Sharing out the kinetic energy in BeLi₂H₃¹²⁺ as a piece of the face-centred cubic lattice

Nuclei 1–6, of charges 3, 1, 4, 1, 1, 3, are fixed at (0,0,1), (0,1,0), (0,2,1), (1,1,1), (2,1,0) and (2,2,1), in units of 0.5/√2. An electron in ℝ³, at distances r₁, …, r₆ from them, has H = −½Δ − 3/r₁ − 1/r₂ − 4/r₃ − 1/r₄ − 1/r₅ − 3/r₆ in atomic units. How well do fragments of fewer than 6 nuclei bound its ground energy E from below?

Bounds are rounded outwards (lower ones down, upper ones up). Gaps, and the percentages of them closed, come from the printed bounds.

The point group is C₁, and no two sites are equivalent. The distances are
site | to 1 | to 2 | to 3 | to 4 | to 5 | to 6
1 | 0 | 0.5 | 0.707 | 0.5 | 0.866 | 1
2 | 0.5 | 0 | 0.5 | 0.5 | 0.707 | 0.866
3 | 0.707 | 0.5 | 0 | 0.5 | 0.866 | 0.707
4 | 0.5 | 0.5 | 0.5 | 0 | 0.5 | 0.5
5 | 0.866 | 0.707 | 0.866 | 0.5 | 0 | 0.5
6 | 1 | 0.866 | 0.707 | 0.5 | 0.5 | 0

If H is an average of Hamiltonians with charges on fewer sites, E is at least the average of their ground energies, since H's ground state is a trial state for each of these fragments. Single atoms do best with charge 13 each and the weights 3/13, 1/13, 4/13, 1/13, 1/13 and 3/13, which gives E ≥ −84.5. For more sites, a search with linear programs picks weights, and charges in steps of 1. Beyond pairs it skips some sets of sites, favouring the most spread out. Pairs are certified in spheroidal coordinates, larger fragments by Birman–Schwinger.

With nearest-neighbour pairs:
−½Δ − 10/r₁ − 3/r₄ (sites 0.5 apart) ≥ −56.04, weight 3/10
−½Δ − 2/r₂ − 10/r₃ (sites 0.5 apart) ≥ −54.02, weight 1/20
−½Δ − 3/r₂ − 10/r₃ ≥ −56.04, weight 3/10
−½Δ − 10/r₃ − 2/r₄ (sites 0.5 apart) ≥ −54.02, weight 1/20
−½Δ − 3/r₅ − 10/r₆ (sites 0.5 apart) ≥ −56.04, weight 1/5
−½Δ − 4/r₅ − 10/r₆ ≥ −58.08, weight 1/10
The charges add up: (3/10)(10) = 3 on {1}; (1/20)(2) + (3/10)(3) = 1 on {2}; (1/20)(10) + (3/10)(10) + (1/20)(10) = 4 on {3}; (3/10)(3) + (1/20)(2) = 1 on {4}; (1/5)(3) + (1/10)(4) = 1 on {5}; (1/5)(10) + (1/10)(10) = 3 on {6}. So E ≥ −(3/10)(56.04) − (1/20)(54.02) − (3/10)(56.04) − (1/20)(54.02) − (1/5)(56.04) − (1/10)(58.08) ≥ −56.05.

With all pairs:
−½Δ − 7/r₁ − 7/r₃ (sites 0.707 apart) ≥ −35.64, weight 3/14
−½Δ − 6/r₁ − 6/r₆ (sites 1 apart) ≥ −24.44, weight 1/4
−½Δ − 6/r₂ − 6/r₆ (sites 0.866 apart) ≥ −25.70, weight 1/12
−½Δ − 7/r₂ − 7/r₆ ≥ −33.15, weight 1/14
−½Δ − 6/r₃ − 6/r₄ (sites 0.5 apart) ≥ −32.80, weight 1/6
−½Δ − 7/r₃ − 7/r₅ (sites 0.866 apart) ≥ −33.15, weight 1/7
−½Δ − 7/r₃ − 7/r₆ (sites 0.707 apart) ≥ −35.64, weight 1/14
The charges add up: (3/14)(7) + (1/4)(6) = 3 on {1}; (1/12)(6) + (1/14)(7) = 1 on {2}; (3/14)(7) + (1/6)(6) + (1/7)(7) + (1/14)(7) = 4 on {3}; (1/6)(6) = 1 on {4}; (1/7)(7) = 1 on {5}; (1/4)(6) + (1/12)(6) + (1/14)(7) + (1/14)(7) = 3 on {6}. So E ≥ −(3/14)(35.64) − (1/4)(24.44) − (1/12)(25.70) − (1/14)(33.15) − (1/6)(32.80) − (1/7)(33.15) − (1/14)(35.64) ≥ −31.01.

With triples:
−½Δ − 5/r₁ − 5/r₃ − 5/r₅ (sites 0.707, 0.866, 0.866 apart) ≥ −27.51, weight 3/35
−½Δ − 4/r₁ − 4/r₃ − 4/r₆ (sites 0.707, 1, 0.707 apart) ≥ −20.70, weight 3/14
−½Δ − 5/r₁ − 5/r₃ − 5/r₆ ≥ −28.12, weight 12/35
−½Δ − 3/r₂ − 4/r₃ − 4/r₅ (sites 0.5, 0.707, 0.866 apart) ≥ −20.20, weight 1/7
−½Δ − 4/r₂ − 4/r₄ − 3/r₆ (sites 0.5, 0.866, 0.5 apart) ≥ −22.76, weight 1/7
−½Δ − 6/r₃ − 6/r₄ (sites 0.5 apart) ≥ −32.80, weight 1/14
The charges add up: (3/35)(5) + (3/14)(4) + (12/35)(5) = 3 on {1}; (1/7)(3) + (1/7)(4) = 1 on {2}; (3/35)(5) + (3/14)(4) + (12/35)(5) + (1/7)(4) + (1/14)(6) = 4 on {3}; (1/7)(4) + (1/14)(6) = 1 on {4}; (3/35)(5) + (1/7)(4) = 1 on {5}; (3/14)(4) + (12/35)(5) + (1/7)(3) = 3 on {6}. So E ≥ −(3/35)(27.51) − (3/14)(20.70) − (12/35)(28.12) − (1/7)(20.20) − (1/7)(22.76) − (1/14)(32.80) ≥ −24.92.

With quadruples:
−½Δ − 3/r₁ − 3/r₂ − 4/r₃ − 4/r₆ (sites 0.5, 0.707, 1, 0.5, 0.866, 0.707 apart) ≥ −25.60, weight 1/6
−½Δ − 3/r₁ − 3/r₂ − 4/r₃ − 5/r₆ ≥ −27.48, weight 1/6
−½Δ − 2/r₁ − 4/r₃ − 2/r₄ − 3/r₅ (sites 0.707, 0.5, 0.866, 0.5, 0.866, 0.5 apart) ≥ −19.71, weight 1/6
−½Δ − 3/r₁ − 4/r₃ − 2/r₄ − 3/r₆ (sites 0.707, 0.5, 1, 0.5, 0.707, 0.5 apart) ≥ −22.04, weight 1/3
−½Δ − 4/r₁ − 4/r₃ − 3/r₅ − 3/r₆ (sites 0.707, 0.866, 1, 0.866, 0.707, 0.5 apart) ≥ −23.42, weight 1/6
The charges add up: (1/6)(3) + (1/6)(3) + (1/6)(2) + (1/3)(3) + (1/6)(4) = 3 on {1}; (1/6)(3) + (1/6)(3) = 1 on {2}; (1/6)(4) + (1/6)(4) + (1/6)(4) + (1/3)(4) + (1/6)(4) = 4 on {3}; (1/6)(2) + (1/3)(2) = 1 on {4}; (1/6)(3) + (1/6)(3) = 1 on {5}; (1/6)(4) + (1/6)(5) + (1/3)(3) + (1/6)(3) = 3 on {6}. So E ≥ −(1/6)(25.60) − (1/6)(27.48) − (1/6)(19.71) − (1/3)(22.04) − (1/6)(23.42) ≥ −23.39.

All 6 nuclei together, with 8 Sturmian shells each, give −23.00 ≤ E ≤ −22.85 in 3.1 s. Gaps are measured from −22.85.
fragments | site sets tried | lower | gap/(−E) | previous gap closed | added time
atoms | 6 | −84.5 | 270% | – | –
nearest-neighbour pairs | 8 | −56.05 | 145% | 46% | 0.9 s
all pairs | 15 | −31.01 | 36% | 75% | 1.0 s
triples | 9 | −24.92 | 9.1% | 75% | 19 s
quadruples | 7 | −23.39 | 2.4% | 74% | 45 s

By weight, the chosen pairs are 0.793 apart, against 0.648 over all 15 pairs. Searching again without one pair takes −31.01 to −33.06 for {1,3}, −32.56 for {3,6}, −31.86 for {1,6}, −31.58 for {3,5}, −31.37 for {2,6} and −31.37 for {3,4}. The pair bound lets each fragment choose its own state, with these uncertified moments:
state | ⟨−½Δ⟩ | ⟨1/r⟩ at 1 | ⟨1/r⟩ at 2 | ⟨1/r⟩ at 3 | ⟨1/r⟩ at 4 | ⟨1/r⟩ at 5 | ⟨1/r⟩ at 6
{1,3}, charges 7, 7 | 21.6 | 4.09 | – | 4.09 | – | – | –
{1,6}, charges 6, 6 | 16.5 | 3.41 | – | – | – | – | 3.41
{2,6}, charges 6, 6 | 16.0 | – | 3.47 | – | – | – | 3.47
{2,6}, charges 7, 7 | 22.5 | – | 3.98 | – | – | – | 3.98
{3,4}, charges 6, 6 | 17.1 | – | – | 4.16 | 4.16 | – | –
{3,5}, charges 7, 7 | 22.5 | – | – | 3.98 | – | 3.98 | –
{3,6}, charges 7, 7 | 21.6 | – | – | 4.09 | – | – | 4.09
all 6 | 7.6 | 1.82 | 2.19 | 3.41 | 2.56 | 1.47 | 1.75
On average they pay 19.3 of kinetic energy for 50.3 of attraction, where the real state pays 7.6 for 30.5.